Ground-space overlaps and the gap of an anisotropic spin-½ ladder with an exact ground state

On an infinite chain with the rung singlet |s⟩ and the rung triplets |+⟩, |0⟩, |−⟩, Ω has amplitudes ⋯A(s₁)A(s₂)⋯, where
A(s) = [[3,0], [0,3]]
A(+) = [[0,2], [0,0]]
A(0) = [[4,0], [0,−4]]
A(−) = [[0,0], [−1,0]]
In H = Σhᵢ, each h projects 2 adjacent sites on the kernel of their density matrix in Ω. Bound the bulk gap Δ.

All bounds are rounded outwards (lower ones down, upper ones up). Percentages come from the printed bounds.

The entries of A(s₁)A(s₂) give the 2-site states that occur in Ω:
(1,1): 9|ss⟩ + 12|s0⟩ − 2|+−⟩ + 12|0s⟩ + 16|00⟩
(1,2): 6|s+⟩ + 6|+s⟩ − 8|+0⟩ + 8|0+⟩
(2,1): −3|s−⟩ + 4|0−⟩ − 3|−s⟩ − 4|−0⟩
(2,2): 9|ss⟩ − 12|s0⟩ − 12|0s⟩ + 16|00⟩ − 2|−+⟩
They span 4 of 16 dimensions. Products of length 1 span all 2×2 matrices and 2 sites have exactly 4 zero-energy states. So on any longer stretch those differ only by their end indices, and Ω is the infinite chain's only one.

Lower bounds. Let εₘ be the least nonzero level of m consecutive terms with open ends. Terms more than 1 apart commute, so their products are ≥ 0, and ‖h‖ ≤ 1. Squaring the block and adding its translates, as Knabe did, then gives Δ ≥ (mεₘ − 1)/(m − 1). A semidefinite program also finds a γ for which H² − γH splits into positive m-term pieces and positive distant products, so Δ ≥ γ.
m | largest matrix | εₘ ≥ | Knabe | unknowns in the program | γ | seconds
2 | 20 | 0.5061 | 0.0122 | 24 | 0.01244 | 0.06
3 | 70 | 0.3018 | none | 425 | 0.012654 | 0.3
4 | 252 | 0.2012 | none | – | not run | 0.1
5 | 924 | 0.1449 | none | – | not run | 3

The transfer map E(X) = ΣA(s)XA(s)ᵀ is [[25,4], [1,25]] on X₁₁,X₂₂ and −7 on X₁₂ (likewise transposed). From (x + 7)²(x − 23)(x − 27) = 0 its top eigenvalue is λ = 27, with left eigenvector L = diag(1, 2) and right R = diag(2, 1). The next in modulus is 23, so the correlation length is 6.24.

Inner products of n-site ground states are entries of Eⁿ, here block by block:
E²: [[629,200], [50,629]]; 49
E³: [[15925,7516], [1879,15925]]; −343
They fix δ = ‖G_XY G_YZ − G_XYZ‖, where G projects on the zero-energy states of adjacent stretches X, Y, Z. Following Fannes, Nachtergaele and Werner, cover the chain by blocks XY of m terms, s = |X| = |Z| sites apart. Each is at least εₘ(1 − G), and those projectors add up to an operator with gap at least 1 − 2δ. Averaging over the s placements gives Δ ≥ (s/m)εₘ(1 − 2δ):
2+1+2 sites: δ ≤ 0.653, no bound
2+2+2 sites: δ ≤ 0.476, Δ ≥ (2/3)·0.3018·0.048 ≥ 0.00965
3+2+3 sites: δ ≤ 0.562, no bound
3+3+3 sites: δ ≤ 0.448, Δ ≥ (3/5)·0.1449·0.104 ≥ 0.00904
Nachtergaele's martingale method instead sorts an excitation by the leftmost site Z at which it leaves the ground space. If YZ has n sites and m terms, X is infinite and δ√n < 1, then Δ ≥ εₘ(1 − δ√n)²/m:
∞+2+1 sites: δ ≤ 0.484, δ√3 ≤ 0.839, Δ ≥ 0.5061·0.161²/2 ≥ 0.00655
∞+3+1 sites: δ ≤ 0.381, δ√4 ≤ 0.762, Δ ≥ 0.3018·0.238²/3 ≥ 0.00569
∞+4+1 sites: δ ≤ 0.309, δ√5 ≤ 0.691, Δ ≥ 0.2012·0.309²/4 ≥ 0.00480
∞+5+1 sites: δ ≤ 0.255, δ√6 ≤ 0.625, Δ ≥ 0.1449·0.375²/5 ≥ 0.00407

One site has density matrix [[9,0,0,0], [0,1,0,0], [0,0,16,0], [0,0,0,1]]/27. A single mode Σₓe^(ikx)(Oₓ − ⟨O⟩)Ω is orthogonal to Ω, so Δ is at most its energy f/S, where f and S are the Fourier sums over all x of ⟨O₀†HOₓ⟩ and of the connected Cₓ = ⟨O₀†Oₓ⟩. Cₓ and S come from unrounded values. The 9 best distinct bounds from Sᶻ and the |s⟩⟨t|, with k the best multiple of π/2 or π/3 for each O:
O | ⟨O⟩ | C₀, C₁, C₂ | f | k | S | Δ ≤
Sᶻ | 0 | 2/27, −4/729, −92/19683 | 0.0795 − 0.0795 cos k | π/3 | 50/637 | 0.507
|s⟩⟨+| | 0 | 1/27, 1/81, −7/2187 | 0.0454 + 0.0406 cos k | 2π/3 | 0.0297 | 0.846
|s⟩⟨0| | 0 | 16/27, 16/81, 368/2187 | 0.726 − 0.0323 cos k | 0 | 88/27 | 0.213
|+⟩⟨s| | 0 | 1/3, 1/81, −7/2187 | 9955658/19907775 + (442444/3981555) cos k | π | 3/10 | 188/145
|+⟩⟨+| | 1/27 | 26/729, −1/729, −23/19683 | 0.039745 − (25/729) cos k | 0 | 25/1458 | 0.318
|+⟩⟨0| | 0 | 16/27, −16/729, 0.00569 | 0.889 + 0.110 cos k | π | 88/135 | 1.20
|0⟩⟨s| | 0 | 1/3, 16/81, 368/2187 | 0.2422 + 0.002184 cos k | 0 | 3 | 0.0815
|0⟩⟨+| | 0 | 1/27, −16/729, 0.00569 | 0.0269 − 0.0230 cos k | π | 13/135 | 0.519
|0⟩⟨0| | 16/27 | 176/729, 0, 0 | 0.431 − 0.0523 cos k | 0 | 176/729 | 1.57
Optimizing a plane wave of one tensor that replaces the A's on 1, 2, 3, 4 sites (12, 48, 192, 768 parameters, 5 s) gives Δ ≤ 0.012719, 0.012719, 0.012719, 0.012719 at k = 0.

So 0.012654 ≤ Δ ≤ 0.012719, a width of 0.51% of the upper bound. Overlapping blocks reach 76% of the upper bound, and the martingale method 51%.